Bounds from the relative motion of a pair: 6 electrons (4 up, 2 down) in a 2D trap at coupling 1

In the 2D continuum and in oscillator units, 6 electrons (4 up, 2 down) have H = Σ (pᵢ² + rᵢ²)/2 + Σ 1/rᵢⱼ, with 15 pairs. Bound the lowest energy E.

Final and intermediate bounds are rounded outwards (lower ones down, upper ones up), with their coefficients rounded in the safe direction. Gaps come from the printed bounds.

1. Hall and Post's identity. Σ pᵢ² = ((Σ pᵢ)² + Σ (pᵢ − pⱼ)²)/6, and the same holds for positions. So H is the centre of mass, at 1, plus 1/3 of a sum over pairs of h = −∇² + r²/4 + 3/r. Total spin at least 1 makes at least 3·6·4/8 + 1 = 10 of the 15 pairs triplets on average, and those are odd in r. Odd levels lie higher, so that least number is the worst case.

2. The pair. If φu > 0 and Q = r(h − ε)(φu)/φ ≥ 0, then h ≥ ε at that angular momentum, by Barta's inequality. The polynomial u is the series solution of Q = 0, cut off and rounded down.
Even pairs are lowest at ℓ = 0.
ε = 3.07, φ = exp(−0.165r²): Q = −ru″ − (1 − 0.66r²)u′ + (3 − 2.41r + 0.1411r³)u.
Then u = 1 + 3r gives Q ≥ 6.59r − 5.25r² + 0.141r³ + 0.423r⁴ ≥ r(r − 1.926)²(1.7703 + 0.423r), term by term.
ε = 3.293, φ = exp(−0.24r²): Q = −ru″ − (1 − 0.96r²)u′ + (3 − 2.333r + 0.0196r³)u.
Then u = 1 + 3r + 1.66r² gives Q ≥ 0.027r + 0.861r² − 0.6660r³ + 0.0588r⁴ + 0.03253r⁵ ≥ r²(r − 2.1)²(0.195 + 0.03253r), term by term.
Odd pairs are lowest at ℓ = 1.
ε = 3.58, φ = r·exp(−0.225r²): Q = −ru″ − (3 − 0.9r²)u′ + (3 − 1.78r + 0.0475r³)u.
Then u = 1 + r gives Q ≥ 1.22r − 0.88r² + 0.0475r³ + 0.0475r⁴ ≥ r(r − 2.18)²(0.2546 + 0.0475r), term by term.
The first polynomials give E ≥ 1 + (5/3)·3.07 + (10/3)·3.58 = 18.05, and the last E ≥ 1 + (5/3)·3.293 + (10/3)·3.58 = 11053/600 ≥ 18.421.

3. A tangent instead. 1/r is convex in r², so 1/r ≥ 3/(2d) − r²/(2d³) for any d > 0, which leaves a solvable oscillator. The sum of rᵢⱼ² is the particle number times the sum of squared distances from the centre of mass, so only the relative modes soften, to a frequency Ω. Here Ω² = 1 − 6/d³ and the constant is 22.5/d. Filling shells, the relative modes give at least 10Ω. At and near the optimized d:
d = 2.1: Ω = √(1 − 6/2.1³) ≥ 0.5933 and E ≥ 1 + 10·0.5933 + 22.5/2.1 ≥ 17.647
d = 2.34: Ω = √(1 − 6/2.34³) ≥ 0.7291 and E ≥ 1 + 10·0.7291 + 22.5/2.34 ≥ 17.906
d = 2.9: Ω = √(1 − 6/2.9³) ≥ 0.8683 and E ≥ 1 + 10·0.8683 + 22.5/2.9 ≥ 17.441

4. A trial state. Fill the unit oscillator's orbitals, labelled by right and left circular quanta: (0,0) (1,0) (0,1) (2,0) for spin up; (0,0) (1,0) for spin down. The pair distribution follows from the form factors ⟨a|e^(ik·r)|b⟩, quoted without e^(−x/2), where x = k²/2. Each mode contributes the Laguerre polynomial Lₙ(y) on the diagonal, and the squared modulus (m!/n!)y^(n−m)[Lₘ^(n−m)(y)]² between m < n quanta, with y = x/2. The squared form factors between different orbitals are x/2 for (0,0)(1,0), (0,0)(0,1); x²/8 for (0,0)(2,0); x²/4 for (1,0)(0,1); x − x²/2 + x³/16 for (1,0)(2,0); x³/16 for (0,1)(2,0).
The diagonal form factors sum to 6 − 5x/2 + x²/8, whose square is 36 − 30x + 31x²/4 − 5x³/8 + x⁴/64.
Exchange removes the sum of all squared moduli, 4 + 3x²/2 + x⁴/64 (spin up) and 2 + x²/4 (spin down).
Halving the rest, Σ⟨e^(ik·rᵢⱼ)⟩ = (15 − 15x + 3x² − 5x³/16)e^(−x). By Fourier transformation, xʲe^(−x) adds to ⟨rˢ⟩ the Gaussian's value times (−s/2)(1 − s/2)…(j − 1 − s/2).
In Σ⟨1/rᵢⱼ⟩ the powers of x count as 1, 1/2, 3/4, 15/8 times √(π/2), which gives (15 − 15/2 + 9/4 − 75/128)·√(π/2) ≤ 11.486.
No particle can lose a quantum, so the centre of mass is in its ground state, and the relative motion has the oscillator energy 5 + 5 = 10, half of it kinetic.

5. The upper bound. Stretching only the relative coordinates by t gives ⟨H⟩ ≤ 1 + 5/t² + 5t² + 11.486/t. At t = 1.25, E ≤ 21.202.

Result: 18.421 ≤ E ≤ 21.202. Relative to the trial energy's rise above the free level, 21.202 − 11 = 10.202, the gaps are 30.9% (first polynomial), 27.3% (last polynomial) and 32.3% (tangent). The pair's numerical solution, which guided each ε, would raise 18.421 to 18.686 (uncertified).

Second case. 6 electrons (4 up, 2 down) have H = Σ (pᵢ² + rᵢ²)/2 + Σ 1.7/rᵢⱼ, with 15 pairs.

1. Hall and Post's identity. Σ pᵢ² = ((Σ pᵢ)² + Σ (pᵢ − pⱼ)²)/6, and the same holds for positions. So H is the centre of mass, at 1, plus 1/3 of a sum over pairs of h = −∇² + r²/4 + 5.1/r. Total spin at least 1 makes at least 3·6·4/8 + 1 = 10 of the 15 pairs triplets on average, and those are odd in r.

2. The pair.
Even pairs are lowest at ℓ = 0.
ε = 3.9, φ = exp(−0.105r²): Q = −ru″ − (1 − 0.42r²)u′ + (5.1 − 3.48r + 0.2059r³)u.
Then u = 1 + 5.1r gives Q ≥ 22.5r − 15.7r² + 0.205r³ + 1.05r⁴ ≥ r(r − 2.17)²(4.762 + 1.05r), term by term.
ε = 4.25, φ = exp(−0.205r²): Q = −ru″ − (1 − 0.82r²)u′ + (5.1 − 3.43r + 0.0819r³)u.
Then u = 1 + 5.1r + 5.6r² gives Q ≥ 0.18r + 15.2r² − 9.95r³ + 0.417r⁴ + 0.458r⁵ ≥ r²(r − 2.405)²(2.6199 + 0.458r), term by term.
ε = 4.366, φ = exp(−0.245r²): Q = −ru″ − (1 − 0.98r²)u′ + (5.1 − 3.386r + 0.0099r³)u.
Then u = 1 + 5.1r + 5.656r² + 1.841r³ gives Q ≥ 0.006r² + 1.3335r³ − 0.77060r⁴ + 0.055994r⁵ + 0.018225r⁶ ≥ r³(r − 2.87)²(0.1606 + 0.018225r), term by term.
Odd pairs are lowest at ℓ = 1.
ε = 4.44, φ = r·exp(−0.195r²): Q = −ru″ − (3 − 0.78r²)u′ + (5.1 − 2.88r + 0.0979r³)u.
Then u = 1 + 1.7r gives Q ≥ 5.79r − 3.57r² + 0.0979r³ + 0.166r⁴ ≥ r(r − 2.49)²(0.9245 + 0.166r), term by term.
ε = 4.579, φ = r·exp(−0.24r²): Q = −ru″ − (3 − 0.96r²)u′ + (5.1 − 2.659r + 0.0196r³)u.
Then u = 1 + 1.7r + 0.75r² gives Q ≥ 0.011r + 0.936r² − 0.535r³ + 0.0333r⁴ + 0.0147r⁵ ≥ r²(r − 2.81)²(0.1159 + 0.0147r), term by term.
The first polynomials give E ≥ 1 + (5/3)·3.9 + (10/3)·4.44 = 22.3, and the last E ≥ 1 + (5/3)·4.366 + (10/3)·4.579 = 23.54.

3. A tangent instead. Here Ω² = 1 − 10.2/d³ and the constant is 38.25/d. Filling shells, the relative modes give at least 10Ω. At and near the optimized d:
d = 2.3: Ω = √(1 − 10.2/2.3³) ≥ 0.4020 and E ≥ 1 + 10·0.4020 + 38.25/2.3 ≥ 21.65
d = 2.5: Ω = √(1 − 10.2/2.5³) ≥ 0.5892 and E ≥ 1 + 10·0.5892 + 38.25/2.5 ≥ 22.19
d = 3.2: Ω = √(1 − 10.2/3.2³) ≥ 0.8298 and E ≥ 1 + 10·0.8298 + 38.25/3.2 ≥ 21.25

4. A trial state. As in the last case.

5. The upper bound. Stretching only the relative coordinates by t gives ⟨H⟩ ≤ 1 + 5/t² + 5t² + 19.527/t. At t = 1.4, E ≤ 27.30.

Result: 23.54 ≤ E ≤ 27.30. Relative to the trial energy's rise above the free level, 27.30 − 11 = 16.3, the gaps are 30.7% (first polynomial), 23.1% (last polynomial) and 31.3% (tangent). The pair's numerical solution would raise 23.54 to 23.66 (uncertified).